A lower bound worked in full for trans-hex-3-ene-1,5-diyne (C₆H₄) with C2–C3 at 2.8 Å, (4e, 4o)

The model geometry is planar C2h, with these bond lengths in Å: C1–C2, C5–C6 1.20; C2–C3, C4–C5 1.40; C3–C4 1.34; C1–H1, C6–H4 1.05; C3–H2, C4–H3 1.08. Angles: C2–C1–H1 180°, C1–C2–C3 180°, C4–C5–C6 180°, C5–C6–H4 180°, C2–C3–C4 123°, H2–C3–C4 121°. Dihedral: C2–C3–C4–C5 180°. From there C2–C3 is set to 2.8 Å, the pieces moving rigidly. H is the Coulomb Hamiltonian of 4 electrons in the 4 natural orbitals of a ¹A′ CASSCF/6-31G solution, with 18 inner orbitals (16 a′, 2 a″) kept full.

Orbitals (Cs labels; main atomic weights):
1 (a″): π(C1–C2); C1 2p 50%, C2 2p 50%
2 (a′): σ(C2–C3); C3 2p 35%, C2 2p 34%, C2 2s 21%
3 (a′): σ*(C2–C3); C3 2p 41%, C2 2p 25%, C2 2s 19%
4 (a″): π*(C1–C2); C2 2p 50%, C1 2p 50%

With E_pq = Σ_σ a†_pσ a_qσ, and leaving out the constant energy of the nuclei and inner orbitals, H = Σ h_pq E_pq + ½ Σ (pq|rs)(E_pq E_rs − δ_qr E_ps). The integrals below, rounded to whole millihartrees (mEh), define this finite model, whose lower bounds say nothing about the continuum. Those not related to them by permutation symmetry are zero.
h₁₁ = −1485, h₂₂ = −1448, h₃₃ = −1304, h₄₄ = −1154, h₁₄ = −161, h₂₃ = −300
(11|11) = 483, (22|22) = 446, (33|33) = 465, (44|44) = 510, (11|22) = 305, (11|33) = 299, (11|44) = 486, (22|33) = 447, (22|44) = 326, (33|44) = 319
(12|12) = 15, (13|13) = 14, (14|14) = 143, (23|23) = 191, (24|24) = 25, (34|34) = 24
(11|14) = 5, (11|23) = 126, (12|13) = 15, (12|24) = 17, (12|34) = 16, (13|24) = 16, (13|34) = 16, (14|22) = 88, (14|23) = 50, (14|33) = 86, (14|44) = 12, (22|23) = 34, (23|33) = 7, (23|44) = 141, (24|34) = 24

Enclose its lowest singlet energy E by a trial state and a certificate short enough to check.

Energy bounds are rounded outwards (lower ones down, upper ones up), and floors on eigenvalues and the certificate's constant are rounded down. Gaps come from the printed energies.

The determinant Φ with occupations |2200⟩ has E₀ = 2h₁₁ + 2h₂₂ + (11|11) + (22|22) + 4(11|22) − 2(12|12) = −3747. These orthogonal functions have its spin:
E₃₂²Φ/2, with coupling to Φ (23|23) = 191, lies −2h₂₂ + 2h₃₃ − (22|22) + (33|33) − 4(11|22) + 4(11|33) + 2(12|12) − 2(13|13) = 285 above it
E₄₁²Φ/2, with coupling to Φ (14|14) = 143, lies −2h₁₁ + 2h₄₄ − (11|11) + (44|44) − 4(11|22) + 4(22|44) + 2(12|12) − 2(24|24) = 753 above it
E₃₁²E₄₂²Φ/4, with coupling to Φ 0
On Φ and these, H − E₀ has the lower triangle [0; 191, 285; 143, 0, 753; 0, 143, 191, 1034]. The coefficients 1, −0.5, −0.18, 0.09 give E ≤ −3747 − 157.5158/1.2905 ≤ −3869.05. Full CI, which is numerically exact, gives E ≤ −3875.267, so the correlation energy E₀ − E is 128.267 mEh.

On 4 electrons, H is a sum over pairs of K = (h + h′)/3 + v, where h and h′ act on the pair's two electrons and v is their repulsion. A singlet has on average 3 singlet and 3 triplet pairs. Each costs at least K's lowest eigenvalue for its spin (the D condition). The normalized pair 11 has 2×(−1485)/3 + 483 = −507.0, and 12 has (−1485 − 1448)/3 + 305 ± 15. Here are K's blocks, as rounded lower triangles, each with a floor on its eigenvalues that was proved by exact elimination.
Singlet 11, 14, 22, 23, 33, 44: [−507.0; −68.8, −250.7; 15.0, 24.0, −519.3; 21.2, 32.0, −93.3, −279.3; 14.0, 22.6, 191.0, −131.5, −404.3; 143.0, −58.9, 25.0, 33.9, 24.0, −259.3] ≥ −661.6
Singlet 12, 13, 24, 34: [−657.7; 41.0, −616.7; 51.3, 66.0, −516.3; 66.0, 48.3, 65.0, −476.3] ≥ −689.9
Triplet 12, 13, 24, 34: [−687.7; 11.0, −644.7; −17.3, −34.0, −566.3; −34.0, −16.3, 17.0, −524.3] ≥ −696.4
Triplet 14: at least −536.7
Triplet 23: at least −661.4
So E ≥ −3×689.9 − 3×696.4 = −4158.9, a gap of 221% of the correlation energy.

Holes give the Q condition. The full shell has the Fock elements F₁₁ = −1485 + 483 + 2×305 − 15 + 2×299 − 14 + 2×486 − 143 = 1006, F₂₂ = −1448 + 446 + 2×305 − 15 + 2×447 − 191 + 2×326 − 25 = 923, F₃₃ = −1304 + 465 + 2×299 − 14 + 2×447 − 191 + 2×319 − 24 = 1062, F₄₄ = −1154 + 510 + 2×486 − 143 + 2×326 − 25 + 2×319 − 24 = 1426, F₁₄ = 171 and F₂₃ = 236, and the energy tr(h + F) = −974. Its 4 holes have −F for h and the same repulsion, and form 3 singlet and 3 triplet pairs.
Singlet 11, 14, 22, 23, 33, 44: [−187.7; −73.5, −181.7; 15.0, 24.0, −169.3; 21.2, 32.0, −63.2, −23.7; 14.0, 22.6, 191.0, −101.4, −243.0; 143.0, −63.6, 25.0, 33.9, 24.0, −440.7] ≥ −511.7
Singlet 12, 13, 24, 34: [−323.0; 62.3, −376.3; 48.0, 66.0, −432.0; 66.0, 45.0, 86.3, −486.3] ≥ −553.1
Triplet 12, 13, 24, 34: [−353.0; 32.3, −404.3; −14.0, −34.0, −482.0; −34.0, −13.0, 38.3, −534.3] ≥ −557.8
Triplet 14: at least −467.7
Triplet 23: at least −405.7
So E ≥ −974 − 3×553.1 − 3×557.8 = −4306.7, a gap of 336%.

Subtracting squares first does better. Let γ_pq = ⟨E_pq⟩ and Γ_pq,rs = Σ_στ ⟨a†_pσ a†_qτ a_sτ a_rσ⟩ = Γ_qp,sr = Γ_rs,pq in a real state, so that ⟨H⟩ = Σ h_pq γ_pq + ½ Σ (pr|qs) Γ_pq,rs. ‖B‖² is ⟨B†B⟩ summed over any spin components, P†_pq = a†_p↑a†_q↓ + a†_q↑a†_p↓ (one term if p = q), and σ_pq = a†_p σ a_q with Pauli's matrices.
s₁ = ‖P†₂₂ + 0.46P†₃₃ + 0.07P†₁₁ + 0.07P†₄₄‖² = 1.2214 − 0.0049γ₁₁ − γ₂₂ − 0.2116γ₃₃ − 0.0049γ₄₄ + 0.00245Γ₁₁,₁₁ + 0.5Γ₂₂,₂₂ + 0.1058Γ₃₃,₃₃ + 0.00245Γ₄₄,₄₄ + 0.07Γ₁₁,₂₂ + 0.0322Γ₁₁,₃₃ + 0.0049Γ₁₁,₄₄ + 0.46Γ₂₂,₃₃ + 0.07Γ₂₂,₄₄ + 0.0322Γ₃₃,₄₄
s₂ = ‖P†₁₁ − 0.36P†₁₄ + 0.2P†₄₄‖² = 1.2992 − 1.1296γ₁₁ − 0.1696γ₄₄ + 0.864γ₁₄ + 0.5Γ₁₁,₁₁ + 0.1296Γ₁₄,₁₄ + 0.1296Γ₁₄,₄₁ + 0.02Γ₄₄,₄₄ − 0.72Γ₁₁,₁₄ + 0.2Γ₁₁,₄₄ − 0.144Γ₁₄,₄₄
s₃ = ‖P†₂₃ + 0.37P†₁₁‖² = 2.1369 − 0.1369γ₁₁ − γ₂₂ − γ₃₃ + 0.06845Γ₁₁,₁₁ + Γ₂₃,₂₃ + Γ₂₃,₃₂ + 0.74Γ₁₁,₂₃
s₄ = ‖E₁₄ + 0.44E₂₃ + 0.32E₃₂ + 0.24E₄₁‖² = 0.0576γ₁₁ + 0.1024γ₂₂ + 0.1936γ₃₃ + γ₄₄ + 1.0576Γ₁₄,₄₁ + 0.296Γ₂₃,₃₂ + 0.48Γ₁₁,₄₄ + 0.8512Γ₁₂,₄₃ + 1.0336Γ₁₃,₄₂ + 0.2816Γ₂₂,₃₃
s₅ = ‖P†₂₃ − 0.82P†₂₂ − 0.3P†₃₃‖² = 2.7624 − 1.6724γ₂₂ − 1.09γ₃₃ + 2.24γ₂₃ + 0.3362Γ₂₂,₂₂ + Γ₂₃,₂₃ + Γ₂₃,₃₂ + 0.045Γ₃₃,₃₃ − 1.64Γ₂₂,₂₃ + 0.246Γ₂₂,₃₃ − 0.6Γ₂₃,₃₃
s₆ = ‖E₁₃ + 0.99E₁₂ + 0.47E₄₃ + 0.16E₄₂‖² = 1.0057γ₂₂ + 1.2209γ₃₃ + 2.1304γ₂₃ + 0.9801Γ₁₂,₂₁ + Γ₁₃,₃₁ + 0.0256Γ₂₄,₄₂ + 0.2209Γ₃₄,₄₃ + 0.3168Γ₁₂,₂₄ + 1.98Γ₁₂,₃₁ + 0.32Γ₁₂,₃₄ + 0.9306Γ₁₃,₂₄ + 0.94Γ₁₃,₃₄ + 0.1504Γ₂₄,₄₃
s₇ = ‖σ₁₄ − 0.72σ₂₂ − 0.21σ₄₁‖² = 0.1323γ₁₁ + 1.5552γ₂₂ + 3γ₄₄ − 2.0882Γ₁₄,₁₄ − 1.0441Γ₁₄,₄₁ − 1.5552Γ₂₂,₂₂ + 1.26Γ₁₁,₄₄ + 2.2752Γ₁₂,₂₄ + 1.1376Γ₁₂,₄₂
s₈ = ‖E₁₃ − 0.97E₁₂ + 0.18E₄₂ − 0.15E₄₃‖² = 0.9733γ₂₂ + 1.0225γ₃₃ − 1.994γ₂₃ + 0.9409Γ₁₂,₂₁ + Γ₁₃,₃₁ + 0.0324Γ₂₄,₄₂ + 0.0225Γ₃₄,₄₃ − 0.3492Γ₁₂,₂₄ − 1.94Γ₁₂,₃₁ + 0.36Γ₁₂,₃₄ + 0.291Γ₁₃,₂₄ − 0.3Γ₁₃,₃₄ − 0.054Γ₂₄,₄₃
s₉ = ‖E₂₃ − 0.56E₁₄ + 0.38E₃₂ − 0.03E₄₁‖² = 0.0009γ₁₁ + 0.1444γ₂₂ + γ₃₃ + 0.3136γ₄₄ + 0.3145Γ₁₄,₄₁ + 1.1444Γ₂₃,₃₂ + 0.0336Γ₁₁,₄₄ − 0.4856Γ₁₂,₄₃ − 1.1428Γ₁₃,₄₂ + 0.76Γ₂₂,₃₃
s₁₀ = ‖σ₂₂ + 0.69σ₁₄ − 0.14σ₄₁‖² = 0.0588γ₁₁ + 3γ₂₂ + 1.4283γ₄₄ − 0.9914Γ₁₄,₁₄ − 0.4957Γ₁₄,₄₁ − 3Γ₂₂,₂₂ + 0.5796Γ₁₁,₄₄ − 2.2Γ₁₂,₂₄ − 1.1Γ₁₂,₄₂

In ⟨H⟩ − 124s₁ − 159.1s₂ − 34.8s₃ − 94s₄ − 49.9s₅ − 18s₆ − 8.1s₇ − 6s₈ − 8s₉ − s₁₀, these coefficients change:
constant: −1.2214×124 − 1.2992×159.1 − 2.1369×34.8 − 2.7624×49.9 ≥ −570.37
γ₁₁: −1485 + 0.0049×124 + 1.1296×159.1 + 0.1369×34.8 − 0.0576×94 − 0.1323×8.1 − 0.0009×8 − 0.0588×1 ≈ −1306.46
γ₂₂: −1448 + 124 + 34.8 − 0.1024×94 + 1.6724×49.9 − 1.0057×18 − 1.5552×8.1 − 0.9733×6 − 0.1444×8 − 3×1 ≈ −1256.07
γ₃₃: −1304 + 0.2116×124 + 34.8 − 0.1936×94 + 1.09×49.9 − 1.2209×18 − 1.0225×6 − 8 ≈ −1242.88
γ₄₄: −1154 + 0.0049×124 + 0.1696×159.1 − 94 − 3×8.1 − 0.3136×8 − 1.4283×1 ≈ −1248.65
γ₁₄: −322 − 0.864×159.1 ≈ −459.46
γ₂₃: −600 − 2.24×49.9 − 2.1304×18 + 1.994×6 ≈ −738.16
Γ₁₁,₁₁: 241.5 − 0.00245×124 − 0.5×159.1 − 0.06845×34.8 ≈ 159.26
Γ₁₂,₂₁: 15 − 0.9801×18 − 0.9409×6 ≈ −8.29
Γ₁₃,₃₁: 14 − 18 − 6 = −10
Γ₁₄,₁₄: 486 − 0.1296×159.1 + 2.0882×8.1 + 0.9914×1 ≈ 483.29
Γ₁₄,₄₁: 143 − 0.1296×159.1 − 1.0576×94 + 1.0441×8.1 − 0.3145×8 + 0.4957×1 ≈ 29.4
Γ₂₂,₂₂: 223 − 0.5×124 − 0.3362×49.9 + 1.5552×8.1 + 3×1 ≈ 159.82
Γ₂₃,₂₃: 447 − 34.8 − 49.9 = 362.3
Γ₂₃,₃₂: 191 − 34.8 − 0.296×94 − 49.9 − 1.1444×8 ≈ 69.32
Γ₂₄,₄₂: 25 − 0.0256×18 − 0.0324×6 ≈ 24.34
Γ₃₃,₃₃: 232.5 − 0.1058×124 − 0.045×49.9 ≈ 217.14
Γ₃₄,₄₃: 24 − 0.2209×18 − 0.0225×6 ≈ 19.89
Γ₄₄,₄₄: 255 − 0.00245×124 − 0.02×159.1 ≈ 251.51
Γ₁₁,₁₄: 10 + 0.72×159.1 ≈ 124.55
Γ₁₁,₂₂: 15 − 0.07×124 = 6.32
Γ₁₁,₂₃: 30 − 0.74×34.8 ≈ 4.25
Γ₁₁,₃₃: 14 − 0.0322×124 ≈ 10.01
Γ₁₁,₄₄: 143 − 0.0049×124 − 0.2×159.1 − 0.48×94 − 1.26×8.1 − 0.0336×8 − 0.5796×1 ≈ 54.4
Γ₁₂,₂₄: 34 − 0.3168×18 − 2.2752×8.1 + 0.3492×6 + 2.2×1 ≈ 14.16
Γ₁₂,₃₁: 30 − 1.98×18 + 1.94×6 = 6
Γ₁₂,₃₄: 32 − 0.32×18 − 0.36×6 = 24.08
Γ₁₂,₄₂: 176 − 1.1376×8.1 + 1.1×1 ≈ 167.89
Γ₁₂,₄₃: 100 − 0.8512×94 + 0.4856×8 ≈ 23.87
Γ₁₃,₂₄: 32 − 0.9306×18 − 0.291×6 ≈ 13.5
Γ₁₃,₃₄: 32 − 0.94×18 + 0.3×6 = 16.88
Γ₁₃,₄₂: 100 − 1.0336×94 + 1.1428×8 ≈ 11.98
Γ₁₄,₄₄: 24 + 0.144×159.1 ≈ 46.91
Γ₂₂,₂₃: 68 + 1.64×49.9 ≈ 149.84
Γ₂₂,₃₃: 191 − 0.46×124 − 0.2816×94 − 0.246×49.9 − 0.76×8 ≈ 89.13
Γ₂₂,₄₄: 25 − 0.07×124 = 16.32
Γ₂₃,₃₃: 14 + 0.6×49.9 = 43.94
Γ₂₄,₄₃: 48 − 0.1504×18 + 0.054×6 ≈ 45.62
Γ₃₃,₄₄: 24 − 0.0322×124 ≈ 20.01
Sharing each, unrounded, among its equal moments gives new integrals, and a new K.
Singlet 11, 14, 22, 23, 33, 44: [−552.45; −20.22, −339.01; 6.32, 24.04, −517.74; 3.00, 32.00, −68.04, −401.36; 10.01, 22.63, 89.13, −142.92, −394.32; 54.40, −75.13, 16.32, 33.94, 20.01, −329.40] ≥ −565.37
Singlet 12, 13, 24, 34: [−557.46; 5.97, −560.78; 14.45, 12.74, −484.56; 23.98, 17.86, 40.78, −491.62] ≥ −565.38
Triplet 12, 13, 24, 34: [−540.89; −0.03, −540.78; −0.28, 0.76, −533.25; 0.10, −0.98, −4.83, −531.40] ≥ −540.91
Triplet 14: at least −397.82
Triplet 23: at least −540.01
So E ≥ −570.37 − 3×565.38 − 3×540.91 = −3889.24, a gap of 11%, and with the short trial state −3889.24 ≤ E ≤ −3869.05.

What each square buys, with the weights optimized afresh each time:
square | E ≥ with those up to it | E ≥ with all but it
s₁ | −4081 | −3953.8
s₂ | −4057.9 | −4012.1
s₃ | −4022.8 | −3897.7
s₄ | −3962.5 | −3969.6
s₅ | −3920.7 | −3946.7
s₆ | −3907.6 | −3914.1
s₇ | −3898.2 | −3898.7
s₈ | −3892.7 | −3895.1
s₉ | −3889.8 | −3890.6
s₁₀ | −3888.9 | −3889.8

A semidefinite program over all squares of aa, a†a† and a†a (DQG) certifies −3879.39 (a gap of 3.2%, in 0.03 s). Adding T1 and T2′, the sums of two squares of cubic operators whose three-electron terms cancel, gives −3875.296 (a gap of 0.023%, in 0.08 s).